Bounds on the spin states of a dimer of edge-sharing t₂g ions with 10 electrons

The cluster has six orbitals and 10 electrons, with model parameters in eV:
- ions A and B: orbitals xz, yz and xy at ε = 0, with xz and yz raised by 0.5; U = 2.5, J = 0.5
Each atom has Σ εᵢnᵢ + U Σ nᵢ↑nᵢ↓, plus Kanamori's (U − 5J/2)nᵢnⱼ − 2J Sᵢ·Sⱼ + J(c†ᵢ↑c†ᵢ↓cⱼ↓cⱼ↑ + h.c.) for each pair of its orbitals. The hopping −t Σσ (c†ᵢσ cⱼσ + h.c.) has t = 1 for A(xy)–B(xy); t = −0.2 for A(xz)–B(yz) and A(yz)–B(xz).

E(S) is this finite model's lowest energy with total spin S, measured from 33 eV, the rounded minimum without hopping. Which spin is lowest, and how much of the Hilbert space does a proof need?

Bounds are rounded outwards (lower ones down, upper ones up, after a tiny safety margin that can shift even round values). Unless stated otherwise, differences and percentages come from the printed numbers, and those marked ≤ are rounded up.

Write n(s) for an atom with n electrons and spin s. The atomic multiplets used below are
- A and B: 4(1) at 10; 4(0) at 10.5, 11 and 12.5; 5(1/2) at 16.5 and 17; 6(0) at 24.5

Sort the states of spin S into classes by the multiplet on each atom, merging classes that differ by a symmetry of the bond pattern. If a state's parts have lengths xₖ, then ⟨H⟩ ≥ Σ fₖxₖ² − 2Σ τₖₗxₖxₗ, where fₖ is class k's atomic energy and τₖₗ, for l < k, is the norm of the hopping between two classes. So this comparison matrix's lowest eigenvalue bounds E(S) from below. H also conserves the parity of the electron count in each of {A(xz), B(yz)}, {A(yz), B(xz)} and {A(xy), B(xy)}, so each parity sector can have its own matrix, and E(S) is at least the least of their bounds. Numerically a lowest state lies in (even, even, even) for S = 0 and (odd, even, odd) for S = 1. There the matrix has five classes for S = 0 and two classes for S = 1.

class | A B | f | τ to earlier rows, S = 0 | τ to earlier rows, S = 1 | x² at the bound, S = 1 | true weight
1 | 5(1/2) 5(1/2) | 0 | – | no such state | – | –
2 | 5(1/2) 5(1/2) | 0.5 | no such state | – | 0.692 | 0.692
3 | 5(1/2) 5(1/2) | 1 | – | no such state | – | –
4 | 6(0) 4(1) | 1.5 | no such state | 1.20 to 2 | 0.308 | 0.308
5 | 6(0) 4(0) | 2 | 0.400 to 1 | no such state | – | –
6 | 6(0) 4(0) | 2.5 | 0.327 to 1, 1.15 to 3 | no such state | – | –
7 | 6(0) 4(0) | 4 | 0.231 to 1, 1.63 to 3 | no such state | – | –

With their entries unrounded, the matrices' lowest eigenvalues are at least −0.3250 and −0.3001. Next, keep all states below a cut in f. Alone they give an upper bound. Keeping their coupling to the rest, whose own block is replaced by floors from its comparison matrix, gives a lower bound. For S = 1 the cuts keep 8 and 15 of 15 states. The last row is a verified diagonalization, and the others took 0.03 s in all.

method | E(0) | E(1)
classes by charge alone | ≥ −1.237 | ≥ −0.801
classes by multiplet | ≥ −0.569 | ≥ −0.301
classes by multiplet and parity | ≥ −0.325 | ≥ −0.301
cut at 1 eV | [−0.325, 0.001] | [−0.301, 0.001]
cut at 3 eV | [−0.165, −0.079] | [−0.301, −0.299]
all states | [−0.1642, −0.1641] | [−0.3001, −0.2999]

For S = 1 the multiplet bound in the sector shown is tight to 10⁻⁶ eV before rounding. The ground state is a triplet, and the singlet is 135.7 to 136.0 meV higher. Given its upper bound, the rows down to the cut at 3 eV already exclude the other spin shown. Comparing the bounds by multiplet and parity with each other would wrongly favour S = 0.

With every hopping scaled, the bound by multiplet and parity and a numerical eigenvector give these brackets.

factor | E(0) | E(1) | width/|E(1)|
0.25 | [−0.0088, −0.0049] | [−0.00991, −0.00990] | ≤0.11%
0.5 | [−0.039, −0.019] | [−0.03852, −0.03851] | ≤0.03%
1.5 | [−1.153, −1.042] | [−0.86816, −0.86815] | ≤0.01%
2 | [−2.095, −1.978] | [−1.45154, −1.45153] | ≤0.01%